A quantum dot of 14 unit cubes in three layers

Layer 1:
· · · ·
· · A ·
B C D ·

Layer 2:
E F · ·
G H I J
K L M ·

Layer 3:
· N · ·
· · · ·
· · · ·

Layers are stacked along z, with x to the right and y up the page. Bound the lowest eigenvalue λ of the continuum −∇² in the union of A to N, with ψ = 0 on its surface. Which shared faces matter most to the lower bound?

Bounds are rounded outwards (lower ones down, upper ones up). Gaps and losses come from the printed bounds.

Enlarging the dot lowers λ, so the enclosing 4×3×3 box gives λ ≥ π²(1/16 + 1/9 + 1/9) ≥ 2.810. The ball of the same volume 14, with a radius just under 1.4952, lies lower too (Faber–Krahn), so λ ≥ π²/1.4952² ≥ 4.414. Along a wall-to-wall chord of length ℓ, the kinetic energy is at least π²/ℓ² per unit probability. Summed over the axis-parallel chords through a point, 1/ℓ² is 1/9 + 1/9 + 1/4 = 17/36 in K and L; 1/16 + 1/4 + 1/4 = 9/16 in I; 1/9 + 1/4 + 1/4 = 11/18 in D, F and M; 1/16 + 1/9 + 1 = 169/144 in G and H; 1/9 + 1/4 + 1 = 49/36 in B, C and E; 1/4 + 1/4 + 1 = 3/2 in A; and no less in J and N. So λ ≥ 17π²/36 ≥ 4.660.

A plane section, which costs at least its own lowest level (certified separately), can replace two of the chords. Each cube then pays for its section and for the chord normal to it.

normal | sections and their lower bounds | a cheapest cube | λ ≥
x | ADIM 4.93; CFHLN 8.98; BEGK 9.35; J 19.73 | I: 4.93 + π²/16 | 5.54
y | BCDKLM 3.56; AGHIJ 8.03; EFN 9.58 | K: 3.56 + π²/9 | 4.65
z | EFGHIJKLM 2.69; ABCD 9.35; N 19.73 | F: 2.69 + π²/4 | 5.15

The inscribed 3×1×2 box BCDKLM gives λ ≤ 49π²/36 ≤ 13.44. A better trial state mixes the normalized ground states of four boxes, each extended by zero: u₁ on BCDKLM (3×1×2, level 13.44), u₂ on EFGHKL (2×3×1, level 13.44), u₃ on GHIKLM (3×2×1, level 13.44) and u₄ on ADIM (1×2×2, level 14.81). Where they overlap, (∫uᵢuⱼ, ∫∇uᵢ·∇uⱼ) is (0.174, 0.812) for u₁u₂; (0.360, 2.18) for u₁u₃; (0.214, 1.30) for u₁u₄ and u₃u₄; (0.656, 7.92) for u₂u₃. These are rounded to the safe side, and ψ = 10u₁ + 2u₂ + 9u₃ + 5u₄ has ∫ψ² ≥ 346.036 and ∫|∇ψ|² ≤ 3813.65, so λ ≤ 11.03.

Hersch's method gives each shared face its own number p, and adds p∫ψ² over that face to the energy on one side and −p∫ψ² on the other, which changes nothing in total. Each cube then separates into intervals with these Robin coefficients at their ends (∞ at walls), and λ is at least the lowest cube's level. The table gives each interval's two coefficients and its ground state, with rounded constants and coordinates measured within the cube, and adds up the exact levels, each rounded down.

cube | x ends: ground state | y | z | level ≥
A | (∞, ∞): sin(πx) | (−1, ∞): (1−y) | (∞, −1.3): sinh(0.978z) | 9.86 − 0.96 = 8.90
B | (∞, −0.8): sin(0.759x) | (∞, ∞): sin(πy) | (∞, −1.4): sinh(1.14z) | 0.57 + 9.86 − 1.31 = 9.12
C | (0.8, −0.6): sinh(0.513x + 0.76) | (∞, ∞): sin(πy) | (∞, −1.2): sinh(0.790z) | −0.27 + 9.86 − 0.63 = 8.96
D | (0.6, ∞): sin(1.88(1−x)) | (∞, 1): sin(2.03y) | (∞, −0.5): sin(1.17z) | 3.53 + 4.11 + 1.35 = 8.99
E | (∞, −1.4): sinh(1.14x) | (−0.8, ∞): sin(0.759(1−y)) | (∞, ∞): sin(πz) | −1.31 + 0.57 + 9.86 = 9.12
F | (1.4, ∞): sin(2.15(1−x)) | (−1.5, ∞): sinh(1.29(1−y)) | (∞, 3.3): sin(2.49z) | 4.61 − 1.66 + 6.22 = 9.17
G | (∞, −0.8): sin(0.759x) | (−1.1, 0.8): cosh(1.14(1−y) + 0.87) | (∞, ∞): sin(πz) | 0.57 − 1.30 + 9.86 = 9.13
H | (0.8, −0.5): sinh(0.302x + 0.40) | (−1, 1.5): sinh(0.929(1−y) + 0.72) | (∞, ∞): sin(πz) | −0.10 − 0.87 + 9.86 = 8.89
I | (0.5, 3.3): sin(1.48(1−x) + 0.42) | (−0.1, ∞): sin(1.50(1−y)) | (1.3, ∞): sin(2.12(1−z)) | 2.18 + 2.26 + 4.49 = 8.93
J | (−3.3, ∞): sinh(3.29(1−x)) | (∞, ∞): sin(πy) | (∞, ∞): sin(πz) | −10.83 + 9.86 + 9.86 = 8.89
K | (∞, −0.9): sin(0.542x) | (∞, 1.1): sin(2.06y) | (1.4, ∞): sin(2.15(1−z)) | 0.29 + 4.24 + 4.61 = 9.14
L | (0.9, −0.2): cos(0.648x − 0.95) | (∞, 1): sin(2.03y) | (1.2, ∞): sin(2.09(1−z)) | 0.41 + 4.11 + 4.37 = 8.89
M | (0.2, ∞): sin(1.69(1−x)) | (∞, 0.1): sin(1.63y) | (0.5, ∞): sin(1.84(1−z)) | 2.85 + 2.66 + 3.37 = 8.88
N | (∞, ∞): sin(πx) | (∞, ∞): sin(πy) | (−3.3, ∞): sinh(3.29(1−z)) | 9.86 + 9.86 − 10.83 = 8.89

Hence λ ≥ 8.88, set by M, which beats the planes' 5.54. Subdividing tightens this. Each row below uses the optimal p on its grid for the lower bound, and Rayleigh–Ritz with piecewise triquadratic functions for the upper one. Graded parts grow as 1:3:5 from both ends.

parts per side | numbers p | functions | lower | upper | gap/upper | time
1 | 19 | 39 | 8.95 | 10.16 | 12% | 10 ms
2 equal | 244 | 567 | 9.19 | 9.93 | 7.5% | 50 ms
4 equal | 2320 | 5775 | 9.48 | 9.85 | 3.8% | 0.6 s
4 graded | 2320 | 5775 | 9.57 | 9.82 | 2.5% | 0.6 s
6 graded | 8244 | 20999 | 9.68 | 9.81 | 1.3% | 5.4 s

The undivided cubes give 8.951 with optimal p. Here one face at a time is held at p = 0, a plain Neumann cut, and the others are re-optimized.

face | size of its best p | λ ≥ | loss
C–L | 1.16 | 8.549 | 0.402
H–L | 1.03 | 8.591 | 0.360
I–J | 3.29 | 8.597 | 0.354
A–I | 1.36 | 8.610 | 0.341
A–D | 0.91 | 8.829 | 0.122
K–L | 0.97 | 8.831 | 0.120
C–D | 0.70 | 8.864 | 0.087
D–M | 0.54 | 8.864 | 0.087
B–K | 1.39 | 8.864 | 0.087
F–H | 1.57 | 8.880 | 0.071
G–K | 1.11 | 8.886 | 0.065
H–I | 0.46 | 8.900 | 0.051
F–N | 3.29 | 8.903 | 0.048
G–H | 0.86 | 8.909 | 0.042

No other face costs more than the last row. The largest p, 3.29 at F–N (tied with one other), isn't the most needed: its two cubes hold 0.5% of the best trial state, and those of C–L hold 32%.